Two-mode Dicke model of 50 + 10 qubits

Qubits with Pauli matrices X, Y, Z form groups of N = 50 and 10, and Σₛ sums over group s. They couple to two untruncated modes through q = a + a†, q′ = b + b† and yₛ = ΣₛXᵢ/√Nₛ. In units of a's quantum,
H = a†a + 2.25b†b + 0.75Σ₁Zᵢ + 2Σ₂Zᵢ + 0.6qy₁ + 0.4qy₂ − 0.5q′y₁ + 0.3q′y₂.
Enclose the ground energy E over all spin sectors, and ⟨q²⟩.

Bounds are rounded outwards (lower ones down, upper ones up), and product states' energies are rounded up. Gaps come from the printed numbers.

With |A|² = A†A, a†a = |a − a†|²/4 + q²/4 − 1/2, so the commuting coordinates x = (q, q′, y₁, y₂) have the potential xᵀKx/4, with K = [1, 0, 1.2, 0.8; 0, 2.25, −1, 0.6; 1.2, −1, 0, 0; 0.8, 0.6, 0, 0]. The qubits' splittings are Δ = 1.5, 4. If each group were an oscillator (Holstein–Primakoff), the squared frequencies would be the eigenvalues of diag(1, 2.25, 1.5, 4)(K + diag(0, 0, 1.5, 4)), so z⁴ − 24.3125z³ + 140.368125z² − 178.520625z − 51.9696 = 0 and z ≈ −0.243, 2.21, 5.90, 16.5. A negative root means that ⟨X⟩ = 0 is unstable at large N, so there is no estimate. A product state with ⟨X⟩ = 0.672, 0.306, and each mode in its best Gaussian state, gives E ≤ −59.229. Ritz's method on 18480 permutation-symmetric states about it gives E ≤ −59.400, a gain of C ≈ 0.171.

From below, subtract |A|²/4 for one operator A on each mode and each qubit, as if the ground state were a Gaussian in x.
For a: A = (a − a†) + 0.666q + 0.042q′ + 0.838y₁ + 0.18y₂. Its commutator leaves (0.666 − 1)/2 = −0.167.
For b: A = 1.5(b − b†) + 0.062q + 1.463q′ − 0.513y₁ + 0.148y₂. Its commutator leaves (2.1945 − 2.25)/2 = −0.02775.
For a qubit of group 1: A = −icY + 1.424(X − y₁/√50) + (0.664q − 0.271q′ + 1.03y₁ − 0.013y₂)/√50. Its own X has the weight 1.424 + (1.03 − 1.424)/50 = 1.41612, so c = 1.5/1.41612 ≈ 1.0592 makes the commutator supply 0.75Z. In the sum over the group, Σ(X − y/√N)² = N − y² and its cross terms cancel, so the group costs 50(c² + 1.424²)/4 ≤ 39.372.
For a qubit of group 2: A = −icY + 2.052(X − y₂/√10) + (0.333q + 0.183q′ − 0.03y₁ + 2.038y₂)/√10. Its own X has the weight 2.052 + (2.038 − 2.052)/10 = 2.0506, so c = 4/2.0506 ≈ 1.95065, and the cost is 10(c² + 2.052²)/4 ≤ 20.04.
Let W's rows be the linear forms in x that end each A. What is left of K is
K + diag(0, 0, 1.424², 2.052²) − WᵀW = [0.000815, 0.000327, −0.000232, 0.000922; 0.000327, 0.000937, −0.000057, −0.000561; −0.000232, −0.000057, 0.000563, −0.000386; 0.000922, −0.000561, −0.000386, 0.002787].
That is positive semidefinite, with the nonzero pivots 8.2e-4, 8.1e-4, 5.0e-4, 6.5e-4, so E ≥ −0.167 − 0.02775 − 39.372 − 20.04 = −59.60675.

With more digits, and with parts of W left out:
restriction | lower bound | gap/C | time
no x in the modes' A (adiabatic) | −60.855 | 8.5 | 20 ms
W diagonal | −62.577 | 19 | 20 ms
no q or q′ in the qubits' A | −59.979 | 3.4 | 30 ms
no y in the modes' A | −59.863 | 2.7 | 20 ms
no restriction | −59.595 | 1.1 | 20 ms

Re-optimized squares give H + 0.05q² ≥ −58.239 and H − 0.01q² ≥ −60.055. Subtracting E ≤ −59.4 and dividing shows 23.22 ≤ ⟨q²⟩ ≤ 65.5 in the ground state, where a's vacuum has 1.

With one thing changed, and C taken afresh in each row:
change | product state's ⟨X⟩ | its energy | oscillator estimate | E | gap/C
mode–qubit couplings × 0.25 | 0, 0 | −57.5000000 | −57.5164342 | [−57.5164324, −57.5164283] | 2.5e-4
× 0.5 | 0, 0 | −57.500000 | −57.571117 | [−57.571024, −57.570976] | 6.8e-4
× 0.75 | 0, 0 | −57.50000 | −57.69584 | [−57.69453, −57.69363] | 0.0046
× 1.5 | 0.95, 0.76 | −87.732 | unstable | [−87.983, −87.787] | 3.6
× 2 | 0.985, 0.914 | −140.600 | unstable | [−140.777, −140.622] | 7.0
each N × 4 | 0.672, 0.306 | −236.919 | unstable | [−237.286, −237.086] | 1.2
each N × 20 | 0.672, 0.306 | −1184.597 | unstable | [−1184.965, −1184.764] | 1.2